Anticommuting sets for six Majorana fermions with eight couplings

The γᵢ are Hermitian, with γᵢγⱼ + γⱼγᵢ = 2δᵢⱼ, and act on 8 states, of both fermion parities. A string is a Hermitian product such as iγ₁γ₂, and squares to 1. Enclose the lowest eigenvalue E₀ of
  (a) H = 2iγ₁γ₂ + iγ₁γ₄ + iγ₃γ₄ + iγ₃γ₅ + γ₁γ₂γ₃γ₄ + γ₁γ₃γ₄γ₅ − 2γ₁γ₃γ₄γ₆ + γ₁γ₃γ₅γ₆
  (b) H = −2iγ₁γ₂ + 2iγ₁γ₄ − 2iγ₃γ₄ − 2iγ₃γ₅ − 2γ₁γ₂γ₃γ₄ + γ₁γ₃γ₄γ₅ − γ₁γ₃γ₄γ₆ − 2γ₁γ₃γ₅γ₆
  (c) H = −3iγ₁γ₂ + 4iγ₁γ₄ + 4iγ₃γ₄ − 4iγ₃γ₅ − 4γ₁γ₂γ₃γ₄ − 3γ₁γ₃γ₄γ₅ + 2γ₁γ₃γ₄γ₆ + 3γ₁γ₃γ₅γ₆

Bounds are rounded outwards (lower ones down, upper ones up). Percentages come from the rounded numbers as printed.

(a) Giving each term its own lowest eigenvalue, E₀ ≥ −10. These terms anticommute:
  iγ₁γ₂ with iγ₁γ₄, γ₁γ₃γ₄γ₅, γ₁γ₃γ₄γ₆, γ₁γ₃γ₅γ₆
  iγ₁γ₄ with iγ₃γ₄, γ₁γ₃γ₅γ₆
  iγ₃γ₄ with iγ₃γ₅, γ₁γ₃γ₅γ₆
  iγ₃γ₅ with γ₁γ₂γ₃γ₄, γ₁γ₃γ₄γ₆
  γ₁γ₂γ₃γ₄ with γ₁γ₃γ₄γ₅, γ₁γ₃γ₄γ₆
  γ₁γ₃γ₄γ₅ with γ₁γ₃γ₄γ₆, γ₁γ₃γ₅γ₆
  γ₁γ₃γ₄γ₆ with γ₁γ₃γ₅γ₆
A sum Σ aP of mutually anticommuting strings squares to Σ a², so it is at least −√(Σ a²). Splitting the terms into such groups,
  2iγ₁γ₂ + γ₁γ₃γ₄γ₅ − 2γ₁γ₃γ₄γ₆ + γ₁γ₃γ₅γ₆ ≥ −√(4 + 1 + 4 + 1) = −√10
  iγ₁γ₄ + iγ₃γ₄ ≥ −√(1 + 1) = −√2
  γ₁γ₂γ₃γ₄ + iγ₃γ₅ ≥ −√(1 + 1) = −√2
and E₀ ≥ −2√2 − √10 ≥ −5.9908.

Putting a = ⟨P⟩ gives Σ⟨P⟩² ≤ 1 on any such set. These inequalities can be added with weights, even where the sets overlap. The weighted sets
  6 × {iγ₃γ₅, γ₁γ₂γ₃γ₄, γ₁γ₃γ₄γ₆}
  1 × {iγ₁γ₂, iγ₁γ₄, γ₁γ₃γ₅γ₆}
  9 × {iγ₁γ₂, γ₁γ₃γ₄γ₅, γ₁γ₃γ₄γ₆, γ₁γ₃γ₅γ₆}
  5 × {iγ₁γ₄, iγ₃γ₄, γ₁γ₃γ₅γ₆}
add up to 10⟨iγ₁γ₂⟩² + 6⟨iγ₁γ₄⟩² + 5⟨iγ₃γ₄⟩² + 6⟨iγ₃γ₅⟩² + 6⟨γ₁γ₂γ₃γ₄⟩² + 9⟨γ₁γ₃γ₄γ₅⟩² + 15⟨γ₁γ₃γ₄γ₆⟩² + 15⟨γ₁γ₃γ₅γ₆⟩² ≤ 21. By Cauchy–Schwarz, with each squared coupling divided by its coefficient in that sum,
  ⟨H⟩² ≤ 21·(4/10 + 1/6 + 1/5 + 1/6 + 1/6 + 1/9 + 4/15 + 1/15) = 973/30,
so E₀ ≥ −5.6951.

For an upper bound, start from the uniform mixture with iγ₁γ₂ = iγ₃γ₄ = −1. With c = cos θ and s = sin θ, U = exp(iθG/2) has U†PU = cP + i·sPG if P anticommutes with G. Apply U in turn for
  G = γ₂γ₃γ₄γ₆, c₁ = 4/5, s₁ = −3/5
  G = iγ₁γ₃, c₂ = 12/13, s₂ = −5/13
  G = γ₂γ₃γ₅γ₆, c₃ = 24/25, s₃ = 7/25
Only products of the fixed strings have nonzero means in the starting state, so ⟨iγ₁γ₂⟩ = −c₁c₂c₃ = −1152/1625, ⟨iγ₁γ₄⟩ = s₂ = −5/13, ⟨iγ₃γ₄⟩ = −c₂c₃ = −288/325, ⟨iγ₃γ₅⟩ = ⟨γ₁γ₃γ₄γ₅⟩ = 0, ⟨γ₁γ₂γ₃γ₄⟩ = −c₁ = −4/5, ⟨γ₁γ₃γ₄γ₆⟩ = −s₁ = 3/5, ⟨γ₁γ₃γ₅γ₆⟩ = −c₁c₂s₃ = −336/1625. This gives ⟨H⟩ = 2·(−1152/1625) − 5/13 − 288/325 − 4/5 − 2·(3/5) − 336/1625 = −1591/325 ≤ −4.8953.

Hence −5.6951 ≤ E₀ ≤ −4.8953, a gap of 16% of the trial energy's depth below the spectrum's mean (at 0). Numerically (uncertified) E₀ ≈ −5.0681, so the lower bound has 78% of the slack.

(b) Term by term, E₀ ≥ −14. Grouping the terms,
  −2iγ₁γ₂ + γ₁γ₃γ₄γ₅ ≥ −√(4 + 1) = −√5
  2iγ₁γ₄ − 2iγ₃γ₄ − 2γ₁γ₃γ₅γ₆ ≥ −√(4 + 4 + 4) = −2√3
  −2γ₁γ₂γ₃γ₄ − 2iγ₃γ₅ − γ₁γ₃γ₄γ₆ ≥ −√(4 + 4 + 1) = −3
and E₀ ≥ −3 − 2√3 − √5 ≥ −8.7002.

The weighted sets
  3 × {iγ₃γ₅, γ₁γ₂γ₃γ₄, γ₁γ₃γ₄γ₆}
  1 × {iγ₁γ₂, iγ₁γ₄, γ₁γ₃γ₅γ₆}
  2 × {iγ₁γ₂, γ₁γ₃γ₄γ₅, γ₁γ₃γ₄γ₆, γ₁γ₃γ₅γ₆}
  3 × {iγ₁γ₄, iγ₃γ₄, γ₁γ₃γ₅γ₆}
add up to 3⟨iγ₁γ₂⟩² + 4⟨iγ₁γ₄⟩² + 3⟨iγ₃γ₄⟩² + 3⟨iγ₃γ₅⟩² + 3⟨γ₁γ₂γ₃γ₄⟩² + 2⟨γ₁γ₃γ₄γ₅⟩² + 5⟨γ₁γ₃γ₄γ₆⟩² + 6⟨γ₁γ₃γ₅γ₆⟩² ≤ 9. By Cauchy–Schwarz,
  ⟨H⟩² ≤ 9·(4/3 + 4/4 + 4/3 + 4/3 + 4/3 + 1/2 + 1/5 + 4/6) = 693/10,
so E₀ ≥ −8.3247.

For an upper bound, start from the uniform mixture with γ₁γ₂γ₃γ₄ = γ₁γ₃γ₅γ₆ = 1. Apply U in turn for
  G = γ₃γ₄γ₅γ₆, c₁ = 21/29, s₁ = −20/29
  G = γ₁γ₂γ₄γ₅, c₂ = 3/5, s₂ = 4/5
  G = iγ₂γ₆, c₃ = 4/5, s₃ = 3/5
Then ⟨iγ₁γ₂⟩ = c₁s₂s₃ = 252/725, ⟨iγ₁γ₄⟩ = s₁ = −20/29, ⟨iγ₃γ₄⟩ = 0, ⟨iγ₃γ₅⟩ = s₂ = 4/5, ⟨γ₁γ₂γ₃γ₄⟩ = c₂c₃ = 12/25, ⟨γ₁γ₃γ₄γ₅⟩ = s₁s₂ = −16/29, ⟨γ₁γ₃γ₄γ₆⟩ = c₂s₃ = 9/25, ⟨γ₁γ₃γ₅γ₆⟩ = c₁c₃ = 84/145. This gives ⟨H⟩ = −2·(252/725) + 2·(−20/29) − 2·(4/5) − 2·(12/25) − 16/29 − 9/25 − 2·(84/145) = −4861/725 ≤ −6.7048.

Hence −8.3247 ≤ E₀ ≤ −6.7048, a gap of 24% of the trial energy's depth below the spectrum's mean (at 0). Numerically E₀ ≈ −6.8484, so the lower bound has 91% of the slack.

(c) Term by term, E₀ ≥ −27. Grouping the terms,
  −3iγ₁γ₂ − 3γ₁γ₃γ₄γ₅ ≥ −√(9 + 9) = −3√2
  4iγ₁γ₄ + 4iγ₃γ₄ + 3γ₁γ₃γ₅γ₆ ≥ −√(16 + 16 + 9) = −√41
  −4γ₁γ₂γ₃γ₄ − 4iγ₃γ₅ + 2γ₁γ₃γ₄γ₆ ≥ −√(16 + 16 + 4) = −6
and E₀ ≥ −6 − 3√2 − √41 ≥ −16.6458.

The weighted sets
  4 × {iγ₃γ₅, γ₁γ₂γ₃γ₄, γ₁γ₃γ₄γ₆}
  3 × {iγ₁γ₂, γ₁γ₃γ₄γ₅, γ₁γ₃γ₄γ₆, γ₁γ₃γ₅γ₆}
  4 × {iγ₁γ₄, iγ₃γ₄, γ₁γ₃γ₅γ₆}
add up to 3⟨iγ₁γ₂⟩² + 4⟨iγ₁γ₄⟩² + 4⟨iγ₃γ₄⟩² + 4⟨iγ₃γ₅⟩² + 4⟨γ₁γ₂γ₃γ₄⟩² + 3⟨γ₁γ₃γ₄γ₅⟩² + 7⟨γ₁γ₃γ₄γ₆⟩² + 7⟨γ₁γ₃γ₅γ₆⟩² ≤ 11. By Cauchy–Schwarz,
  ⟨H⟩² ≤ 11·(9/3 + 16/4 + 16/4 + 16/4 + 16/4 + 9/3 + 4/7 + 9/7) = 1837/7,
so E₀ ≥ −16.1997.

For an upper bound, start from the uniform mixture with γ₁γ₂γ₃γ₄ = 1, γ₁γ₃γ₅γ₆ = −1. Apply U in turn for
  G = γ₁γ₄γ₅γ₆, c₁ = 3/5, s₁ = −4/5
  G = γ₃γ₄γ₅γ₆, c₂ = 3/5, s₂ = 4/5
  G = iγ₄γ₅, c₃ = 12/13, s₃ = −5/13
Then ⟨iγ₁γ₂⟩ = −s₁ = 4/5, ⟨iγ₁γ₄⟩ = −c₁s₂c₃ = −144/325, ⟨iγ₃γ₄⟩ = s₁c₃ = −48/65, ⟨iγ₃γ₅⟩ = s₁s₃ = 4/13, ⟨γ₁γ₂γ₃γ₄⟩ = c₃ = 12/13, ⟨γ₁γ₃γ₄γ₅⟩ = 0, ⟨γ₁γ₃γ₄γ₆⟩ = c₁c₂s₃ = −9/65, ⟨γ₁γ₃γ₅γ₆⟩ = −c₁c₂c₃ = −108/325. This gives ⟨H⟩ = −3·(4/5) + 4·(−144/325) + 4·(−48/65) − 4·(4/13) − 4·(12/13) + 2·(−9/65) + 3·(−108/325) = −866/65 ≤ −13.3230.

Hence −16.1997 ≤ E₀ ≤ −13.3230, a gap of 22% of the trial energy's depth below the spectrum's mean (at 0). Numerically E₀ ≈ −13.4597, so the lower bound has 95% of the slack.